Which orbitals give the best lower bound from a few operators: one B–C σ bond of the molecule C=C1BC1

The molecule C₃H₅B (SMILES C=C1BC1, with its heavy atoms numbered from the left). Bond lengths in Å: B–C4 1.55. We keep 2 electrons in 2 atom-centred combinations of RHF/6-31G orbitals, and freeze the other 26. They are 1 = sp(B→C4), 2 = sp(C4→B).

Let a_p and b_p remove an up and a down electron from orbital p, and E_pq = a_p†a_q + b_p†b_q. Then H = Σ h_pq E_pq + ½ Σ (pq|rs) (E_pq E_rs − δ_qr E_ps) is defined by these rounded integrals, with h_pq = h_qp and (pq|rs) = (qp|rs) = (rs|pq). Any others are set to zero. That can drop small repulsion integrals, apart from their mean field, which we add to h. With that and the rounding, this H is only a model of the active space. Energies are in millihartree.
h11 = −654, h22 = −887, h12 = −383
(11|11) = 626, (11|22) = 433, (22|22) = 755
(12|12) = 13
(11|12) = 21

E₀ is the lowest energy of this finite-basis H for N↑ = 1 up and N↓ = 1 down electrons. Write u_p = a_p†a_p and d_p = b_p†b_p for the occupations. ⟨H⟩ is linear in the moments, the expectation values of normal-ordered products, which make up the reduced density matrices (RDMs). As H is real, we can take the state to be real, so that a product and its adjoint have the same moment. We also average every state over exchanging up and down, so that ⟨d1⟩ = ⟨u1⟩ and so on. Minimizing ⟨H⟩ over all values of the moments that meet a chosen set of necessary conditions is a semidefinite program, and gives a lower bound (the variational 2-RDM method, or bootstrap).

The N-representability conditions that we impose are:
- Sum rules: ⟨(N↑ − 1)X⟩ = ⟨(N↓ − 1)X⟩ = 0, where X is 1, a_p†a_q or b_p†b_q.
- Box bounds: a product of occupations has a moment between 0 and 1, and any other moment is within ±0.5.
- ⟨A†A⟩ ≥ 0 for each single operator A that is a product of one or two creators or annihilators.
- The square O†O has ⟨O†O⟩ ≥ 0 for every real combination O of the operators in a chosen basis, so that their moment matrix ⟨A†B⟩ is positive semidefinite. It has a block for each way of changing N↑ and N↓, up to exchanging them: a†a (with b†b and 1), a†b, aa, ba, a†a†, a†b†, a and a†. Complete blocks give the P (pair), Q (hole pair) and G (particle–hole) conditions. With only two electrons, P alone would already be exact.

This H is small enough to diagonalize, so we do that first. To make a trial state, we take the main kets of the exact lowest state, and optimize and round their amplitudes. This trial state, which we don't normalize, gives an upper bound. In its kets, pq creates the singlet pair a_p†b_q† + a_q†b_p†, and pp creates a_p†b_p†.
ψ = 100|22⟩ + 95|12⟩ + 64|11⟩
Its energy is U ≈ −1740.175, and its correlation energy, counted from the determinant of its most occupied natural orbitals, is 10.8. The orbitals hold 0.82 and 1.18 electrons. By the gap we mean U minus the lower bound, and by a gain or loss a rise or fall of the lower bound. We also solve with complete blocks beforehand, and use that bound and E₀ to judge our progress and decide when to stop.

We start with an empty basis. The bound is then −1900.0.

A complete block is the same condition in any orbitals, but a few operators are not, and nor are the box bounds. We add up to 15 operators in these orbitals, and then start again in localized orbitals that span the same space. To set that budget, we made a first run in each set of orbitals, not shown here. Each could go past 15 operators while its gap was still large, but had to stop once it had 27 or more. They added 4 and 7 respectively. We took the smallest number, but at least 15. At each step we look for single operators or small groups that would rule out the current minimizer, and shortlist them, mainly by cheap estimates that use ψ. We try each candidate by solving again, and keep the one that raises the bound most per operator. Those that we show or work through are picked afterwards: the winner, and a sample that favours large gains and violations. Choices are made before rounding, and ties or very near ties are broken arbitrarily. Gains, losses and computed bounds follow from the rounded gaps, so a very small gain or loss shows as zero. Moments, matrix entries, weights and other diagnostics are each rounded from unrounded values, so they can disagree in the last digits, or show as zero when small. Numbers are computed in floating point unless they are called proved. Proved bounds are rounded outwards, and the windows between them come from the printed numbers, as do percentages. By the minimizer we mean the optimal moments, taken near their analytic centre if they aren't unique.

The dual solution is a certificate: it writes ⟨H⟩ as the bound plus nonnegative terms, such as weighted squares. A term's slack is its value in ψ, so the slacks add up to the gap and show where the bound, or ψ, falls short. In a tight certificate, an operator's square can therefore have a large weight only if the operator nearly annihilates ψ. A certificate's split into squares isn't unique, so squares that we quote in different places can come from different splits.

Step 1. The gap is 159.8. We try 21 candidates, and show 12.
Terms with most slack, taking at most one from each block: 1448(0.5 − ⟨a1†a2⟩) has 22; 26(0.5 + ⟨a1†b2†b1a2⟩) has 20; 26(0.5 + ⟨a1†b1†b2a2⟩) has 18.
(a) The minimizer has ⟨a1†b2†b1a2⟩ = −0.5 (0.28 in ψ; coefficient 26 in ⟨H⟩, counting every term with this moment), ⟨u1⟩ = 0.5, ⟨u2⟩ = 0.5, ⟨u1u2⟩ = 0, ⟨a1†a2⟩ = 0.5 and ⟨d2a1†a2⟩ = 0.5. For O = a2†a1 − u2 + b2†b1,
⟨O†O⟩ = 2[⟨u1⟩ − ⟨u1u2⟩] + ⟨u2⟩ − 2⟨a1†a2⟩ + 2⟨a1†b2†b1a2⟩ − 2⟨d2a1†a2⟩ = 1.00 + 0.50 − 1.00 − 1.00 − 1.00 = −1.50, against 0.41 in ψ.
Adding a2†a1, u2 and b2†b1 would constrain ⟨a1†a2⟩, ⟨a1†b2†b1a2⟩ and ⟨d2a1†a2⟩, whose box-bound terms have slack 22 + 20 + 17 = 59. They gain 26.0.
(b) The minimizer has ⟨a1†b1†b2a2⟩ = −0.5 (0.20 in ψ; coefficient 26 in ⟨H⟩), ⟨u1d2⟩ = 0.5 (0.28 in ψ) and ⟨u2d2⟩ = 0. For O = a1†b2 − 0.8 a2†b1 + 0.4 a2†b2,
⟨O†O⟩ = [⟨u2⟩ − ⟨u1d2⟩] + 0.64[⟨u1⟩ − ⟨u1d2⟩] + 0.16[⟨u2⟩ − ⟨u2d2⟩] + 1.6⟨a1†b1†b2a2⟩ − 0.8⟨d2a1†a2⟩ − 0.64[⟨a1†a2⟩ − ⟨d2a1†a2⟩] = 0.00 + 0.00 + 0.08 − 0.80 − 0.40 + 0.00 = −1.12, against 0.40 in ψ.
Adding a1†b2, a2†b1 and a2†b2 would constrain ⟨a1†a2⟩, ⟨a1†b1†b2a2⟩ and ⟨d2a1†a2⟩, whose box-bound terms have slack 22 + 18 + 17 = 57. They gain 139.4.
(c) The minimizer has ⟨u1d1⟩ = 0. For O = a1†b1† + a2†b2†,
⟨O†O⟩ = [1 − 2⟨u1⟩ + ⟨u1d1⟩] + [1 − 2⟨u2⟩ + ⟨u2d2⟩] + 2⟨a1†b1†b2a2⟩ = 0.00 + 0.00 − 1.00 = −1.00, against 0.84 in ψ.
Adding a1†b1† and a2†b2† would constrain ⟨a1†b1†b2a2⟩, whose box-bound term has slack 18. They gain 13.0.
Gains from other candidates: a2†a1, b2†b1 and d2 → 26.0; a1†b1 and a1†b2 → 33.0; b1a1, b2a1 and b2a2 → 139.4; b1a1 and b2a2 → 13.0; b2a1, b1a2 and b2a2 → 42.0; b2a1 and b2a2 → 33.0; b1a2 and b2a2 → 33.0; a1†b1† and a1†b2† → 33.0; a1†b1† and a2†b1† → 33.0.
We keep a1†b2, a2†b1 and a2†b2. The operator a1†b2 + 1.2 a2†b2 puts an electron into the bonding combination of sp(B→C4) and sp(C4→B), φ1 + 1.2φ2 (where φ_p is orbital p), which already holds 0.99 up electrons. So its square averages to only 0.0061 in ψ, against 0.31 for a1†b2 alone. The new certificate has a1†b2 in the square of a2†b2 + 0.95 a1†b2 − 0.017 a2†b1, with weight 805, and its cross terms with a1†b2 supply all of the coefficient 26 of ⟨a1†b1†b2a2⟩ in ⟨H⟩.

Step 2. The gap is 20.35. We try 11 candidates, and show 8.
Terms with most slack: 26(0.5 + ⟨a1†b2†b1a2⟩) has 20.
(a) The minimizer has ⟨a1†b2†b1a2⟩ = −0.5 (0.28 in ψ; coefficient 26 in ⟨H⟩) and ⟨u1d2⟩ = 0.28. For O = b2a1 + b1a2,
⟨O†O⟩ = 2⟨u1d2⟩ + 2⟨a1†b2†b1a2⟩ = 0.56 − 1.00 = −0.44, against 1.1 in ψ.
Adding b2a1 and b1a2 would constrain ⟨a1†b2†b1a2⟩, whose box-bound term has slack 20.3. They gain 5.60.
(b) The minimizer has ⟨u1⟩ = 0.41, ⟨u2⟩ = 0.59, ⟨u1d1⟩ = 0.13, ⟨u2d2⟩ = 0.31, ⟨a1†a2⟩ = 0.48, ⟨d1a1†a2⟩ = 0.19 and ⟨d2a1†a2⟩ = 0.29. For O = a1†b1 − a2†b2 − 0.8 a1†b2,
⟨O†O⟩ = [⟨u1⟩ − ⟨u1d1⟩] + [⟨u2⟩ − ⟨u2d2⟩] + 0.64[⟨u2⟩ − ⟨u1d2⟩] + 2⟨a1†b2†b1a2⟩ − 1.6[⟨a1†a2⟩ − ⟨d1a1†a2⟩] − 1.6⟨d2a1†a2⟩ = 0.28 + 0.28 + 0.20 − 1.00 − 0.46 − 0.46 = −1.16, against 0.38 in ψ.
Adding a1†b1 would constrain ⟨a1†b2†b1a2⟩, whose box-bound term has slack 20.3. It gains 20.35.
(c) For O = a1†b2† + a2†b1† + 0.8 a2†b2†,
⟨O†O⟩ = 2[1 − ⟨u1⟩ − ⟨u2⟩ + ⟨u1d2⟩] + 0.64[1 − 2⟨u2⟩ + ⟨u2d2⟩] + 2⟨a1†b2†b1a2⟩ + 3.2[⟨d2a1†a2⟩ − ⟨a1†a2⟩] = 0.56 + 0.08 − 1.00 − 0.61 = −0.97, against 0.60 in ψ.
Adding a1†b2†, a2†b1† and a2†b2† would constrain ⟨a1†b2†b1a2⟩, whose box-bound term has slack 20.3. They gain 20.35.
Gains from other candidates: the constant, a2†a1 and b2†b1 → 14.48; a2†a1, u2 and b2†b1 → 17.72; b2a1, b1a2 and b2a2 → 20.35; a1†b1†, a1†b2† and a2†b1† → 20.35; a1†b2† and a2†b1† → 5.60.
We keep a1†b1, which flips the spin in sp(B→C4). The operator a1†b1 − 0.8 a1†b2 takes an electron from the antibonding combination of sp(B→C4) and sp(C4→B), φ1 − 0.8φ2, which holds only 0.007 down electrons. So its square averages to only 0.0070 in ψ, against 0.28 for a1†b1 alone. The new certificate has a1†b1 in the square of a1†b1 − 0.61 a1†b2 + 0.57 a2†b1 + …, with weight 632, and its cross terms with a1†b1 supply −766 of the coefficient −1532 of ⟨a1†a2⟩ in ⟨H⟩.

With 4 operators added, the bound is −1740.178 and the gap is 0.003. We stop here, because little is left to gain in this way.

For a proof in whole numbers, we take the conditions that we chose, and leave out operators or split blocks wherever that loses little. We then search for whole numbers near their sum-of-squares certificate for 10⟨H⟩, by lattice reduction and simulated annealing. Each Gram matrix Z below is given by its lower triangle. It is positive semidefinite, since in Gaussian elimination every pivot is positive, and so Σ Z_AB ⟨A†B⟩ ≥ 0.

a2†b1: 10582
a1†b2: −130 7212
a1†b1: 3621 −3829 6322
a2†b2: −3619 3831 −130 6322
Pivots: 10582, 7210, 3097, 0.78

Sum rules: (N↑ − 1)(−17402 − 2299 u1 + 12582 d1 + 424 b1†b2 + 13872 d2)
Subtract the averages of all these from 10⟨H⟩. For example, these coefficients of 10⟨H⟩ split as follows:
⟨u1⟩: −13080 = 16904 (a†b) − 29984 (sum rules)
⟨a1†a2⟩: −15320 = −14896 (a†b) − 424 (sum rules)
⟨u2⟩: −17740 = 13534 (a†b) − 31274 (sum rules)
⟨d1a1†a2⟩: 840 = 416 (a†b) + 424 (sum rules)
⟨a1†b2†b1a2⟩: 260 = 260 (a†b)
⟨a1†b1†b2a2⟩: 260 = 260 (a†b)
The remainder is −17402 + 10699⟨u1u2⟩, which by the box bounds is at least −17402.
So E₀ ≥ −17402/10. The computed bound was −1740.178, so this shorter proof gives up 0.022.

With the trial state, we have proved −1740.200 ≤ E₀ ≤ −1740.174, a window of 0.026, or 0.24% of ψ's correlation energy. Our earlier diagonalization gave E₀ ≈ −1740.178, so the lower bound is off by 0.022 and the upper by 0.004.

Now take localized orbitals. In terms of the first set of orbitals χ, they are:
1 = σ(B–C4) ≈ 0.64χ1 + 0.77χ2
2 = σ*(B–C4) ≈ 0.77χ1 − 0.64χ2
The integrals are rounded afresh, so E₀ may change a little:
h11 = −1167, h22 = −373, h12 = 41
(11|11) = 606, (11|22) = 549, (22|22) = 544
(12|12) = 129
(11|12) = −41, (22|12) = −18

As before, we first diagonalize H, solve with complete blocks, and make a trial state:
ψ = 200|11⟩ − 17|22⟩
Its energy is U ≈ −1738.826, and its correlation energy, counted from its first ket, is 10.8. The orbitals hold 1.99 and 0.01 electrons.

With the same starting basis, the bound is −2032.0.

In tables, O combines the new operators, and perhaps some already in the basis, so that its square has a negative average at the minimizer.

Step 1. The gap is 293.2. We try 22 candidates, and show 9.
Terms with most slack: 258(0.5 + ⟨a1†b2†b1a2⟩) has 129; 258(0.5 + ⟨a1†b1†b2a2⟩) has 107; 92(0.5 + ⟨d2a1†a2⟩) has 46.
The off-diagonal moments that lower the minimizer's energy most, relative to ψ, are ⟨a1†b2†b1a2⟩ = −0.5 (0.00 in ψ; coefficient 258 in ⟨H⟩), ⟨a1†b1†b2a2⟩ = −0.5 (−0.08 in ψ; coefficient 258 in ⟨H⟩), ⟨a1†a2⟩ = −0.25 (0.00 in ψ; coefficient 164 in ⟨H⟩) and ⟨d1a1†a2⟩ = 0.25 (0.00 in ψ; coefficient −164 in ⟨H⟩).
add | O | ⟨O†O⟩ | in ψ | gain
a1†a2, a2†a1, b1†b2, d2 | a1†a2 + 0.9 b1†b2 + 0.9 d2 + 0.5 a2†a1 | −2.4 | 0.19 | 292.4
a2†a1, d2 | d2 + 0.4 a2†a1 | −0.24 | 0.17 | 44.6
a1†b1, a1†b2 | a1†b1 + a1†b2 | −1.0 | 0.01 | 46.0
a1†b1, a1†b2, a2†b2 | a1†b1 + a1†b2 − a2†b2 | −3.0 | 0.01 | 175.0
a1†b1, a2†b2 | a1†b1 − a2†b2 | −1.0 | 0 | 129.0
b1a1, b2a2 | b2a2 + 0.4 b1a1 | −0.24 | 0.10 | 118.2
b2a1, b1a2 | b2a1 + b1a2 | −1.0 | 0 | 129.0
b1a2, b2a2 | b1a2 + b2a2 | −1.0 | 0.01 | 46.0
a1†b2†, a2†b1† | a1†b2† + a2†b1† | −1.0 | 0 | 129.0
We keep a1†a2, a2†a1, b1†b2 and d2. To see why b1†b2 and a2†a1 go together, note that b1†b2|22⟩ = a2†a1|11⟩. These kets have amplitudes −17 and 200 in ψ, so they cancel in b1†b2 + 0.085 a2†a1. Its square averages to 0 in ψ, against 0.0072 for b1†b2 alone. The new certificate has a2†a1 in the square of b1†b2 + 0.18 d2 + 0.09 a1†a2 + 0.09 a2†a1, with weight 1429, and its cross terms with a2†a1 supply all of the coefficient 258 of ⟨a1†b1†b2a2⟩ in ⟨H⟩.

If a square averages to −v at the minimizer, forcing it up to zero should raise the bound by about kv²/2, where k is its stiffness. A new operator often gains more than that, since it allows other squares too. One extra solve gives the stiffness of every square: 1/k = gᵀ(∇²Φ)⁻¹g, where g is the gradient of that average with respect to the independent moments, and Φ = −μ Σ log det is the interior-point solver's barrier, summed over the blocks and scalar inequalities, at the central path's point with μ = gap/200. These estimates can be a poor guide, so we leave them out at steps where box bounds account for much of the gap, and out of a step's table, or its set of worked examples, if that has an estimate far above the gap.

Step 2. The gap is 0.822. We try 22 candidates, and show 11.
Terms with most slack: the square of b1†b2 + 0.18 d2 + 0.09 a1†a2 + 0.09 a2†a1 with weight 1429 has 0.45; 13⟨u2d2⟩ has 0.09; the square of a1†b2 with weight 13 has 0.09.
(a) The minimizer has ⟨d2a1†a2⟩ = −0.0078 (0.000 in ψ; coefficient −72 in ⟨H⟩), ⟨u1⟩ = 0.99, ⟨u2⟩ = 0.0079, ⟨u1u2⟩ = 0, ⟨a1†a2⟩ = −0.004 and ⟨a1†b1†b2a2⟩ = −0.088. For O = a1†a2 + 0.6 d2 + 0.1 b2†b1,
⟨O†O⟩ = [⟨u2⟩ − ⟨u1u2⟩] + 0.36⟨u2⟩ + 0.01[⟨u1⟩ − ⟨u1u2⟩] + 1.2⟨d2a1†a2⟩ + 0.2⟨a1†b1†b2a2⟩ + 0.12⟨a1†a2⟩ = 0.0079 + 0.0028 + 0.0099 − 0.0094 − 0.0176 − 0.0005 = −0.0069, against 0.0028 in ψ.
Adding b2†b1 would give the enlarged matrix the lowest eigenvalue −0.0051, whose eigenvector's square has stiffness 10, which suggests a gain of less than 0.001. It gains 0.019.
(b) The minimizer has ⟨u1d1⟩ = 0.984 (0.993 in ψ). For A = a1†b1† and B = a2†b2†,
⟨A†A⟩ = 1 − 2⟨u1⟩ + ⟨u1d1⟩ = 0
⟨A†B⟩ = ⟨a1†b1†b2a2⟩ = −0.088, ⟨B†B⟩ = 1 − 2⟨u2⟩ + ⟨u2d2⟩ = 0.98
So O = A + 0.1B has ⟨O†O⟩ = −0.0078, against 0.00022 in ψ.
Adding a1†b1† and a2†b2† would give eigenvalue −0.0078 and stiffness 64000, so we expect 1.9, except that a gain can't exceed the gap. They gain 0.394.
(c) The minimizer has ⟨u1d2⟩ = 0.008 (0.000 in ψ) and ⟨a1†a2⟩ = −0.004 (0.000 in ψ; coefficient 164 in ⟨H⟩). For A = a1†b2, B = a1†b1 and C = a2†b1,
⟨A†A⟩ = ⟨u2⟩ − ⟨u1d2⟩ = 0
⟨A†B⟩ = ⟨a1†a2⟩ − ⟨d1a1†a2⟩ = −0.008, ⟨B†B⟩ = ⟨u1⟩ − ⟨u1d1⟩ = 0.008
⟨A†C⟩ = −⟨a1†b1†b2a2⟩ = 0.088, ⟨B†C⟩ = −⟨d1a1†a2⟩ = 0.00, ⟨C†C⟩ = ⟨u1⟩ − ⟨u1d2⟩ = 0.98
So O = A + 0.4B − 0.1C has ⟨O†O⟩ = −0.013, against 0.0002 in ψ.
Adding a1†b1, a1†b2 and a2†b1 would give eigenvalue −0.011 and stiffness 19, so we expect 0.001. They gain 0.677.
Gains from other candidates: u2 → 0.000; a1†b2, a2†b1 and a2†b2 → 0.677; b1a1, b2a1 and b2a2 → 0.677; b1a1, b1a2 and b2a2 → 0.677; b1a1 and b2a2 → 0.394; a1†b1† and a1†b2† → 0.209; a1†b1† and a2†b1† → 0.209; a1†b1†, a2†b1† and a2†b2† → 0.677.
We keep a1†b1, a1†b2 and a2†b1. Note that a1†b2|22⟩ = −a2†b1|11⟩. These kets have amplitudes −17 and 200 in ψ, so they cancel in a1†b2 − 0.085 a2†b1. Its square averages to 0 in ψ, against 0.0072 for a1†b2 alone. The new certificate has a2†b1 in the square of a1†b2 − 0.09 a2†b1, with weight 399, and its cross terms with a2†b1 supply 68 of the coefficient 258 of ⟨a1†b1†b2a2⟩ in ⟨H⟩.

With 7 operators added, the bound is −1738.971 and the gap is 0.145. We stop here, because little is left to gain in this way.

For a proof in whole numbers, we take the conditions that we chose, and leave out operators or split blocks wherever that loses little. We then search for whole numbers near their sum-of-squares certificate for 20⟨H⟩, by lattice reduction and simulated annealing. Each Gram matrix Z below is given by its lower triangle. It is positive semidefinite, since in Gaussian elimination every pivot is positive, and so Σ Z_AB ⟨A†B⟩ ≥ 0.

b1†b2: 22726
a1†a2: 2580 300
a2†a1: 1918 218 162
d2: 1044 111 88 71
Pivots: 22726, 7.1, 0.12, 15

a1†b2: 7643
a1†b1: 721 6661
a2†b1: −662 0 58
Pivots: 7643, 6593, 0.07

Sum rules: (N↑ − 1)(−34780 + 15689 u1 + 18781 d1 − 1838 b1†b2 + 10880 d2)
Subtract the averages of all these from 20⟨H⟩. For example, these coefficients of 20⟨H⟩ split as follows:
⟨a1†a2⟩: 3280 = 1442 (a†b) + 1838 (sum rules)
⟨d1a1†a2⟩: −3280 = −1442 (a†b) − 1838 (sum rules)
⟨a1†b2†b1a2⟩: 5160 = 5160 (a†a)
⟨a1†b1†b2a2⟩: 5160 = 3836 (a†a) + 1324 (a†b)
⟨d2a1†a2⟩: −1440 = 398 (a†a) − 1838 (sum rules)
The remainder is −34780 + 24299⟨u1u2⟩, which by the box bounds is at least −34780.
So E₀ ≥ −34780/20. The computed bound was −1738.971, so this shorter proof gives up 0.029.

With the trial state, we have proved −1739.000 ≤ E₀ ≤ −1738.826, a window of 0.174, or 1.6% of ψ's correlation energy. Our earlier diagonalization gave E₀ ≈ −1738.837, so the lower bound is off by 0.163 and the upper by 0.011.

Each set of orbitals has its own trial state, and complete blocks would leave them gaps of 0.003 and 0.010. So to compare them, we give how far each gap is above that:
operators added, at most | atom-centred orbitals | localized orbitals
0 | 159.8 | 293.2
1 | 159.8 | 293.2
3 | 20.35 | 293.2
4 | 0.000 | 0.812
6 | 0.000 | 0.812
7 | 0.000 | 0.135
The search in atom-centred orbitals stopped at 4 operators, so its column can't improve beyond that.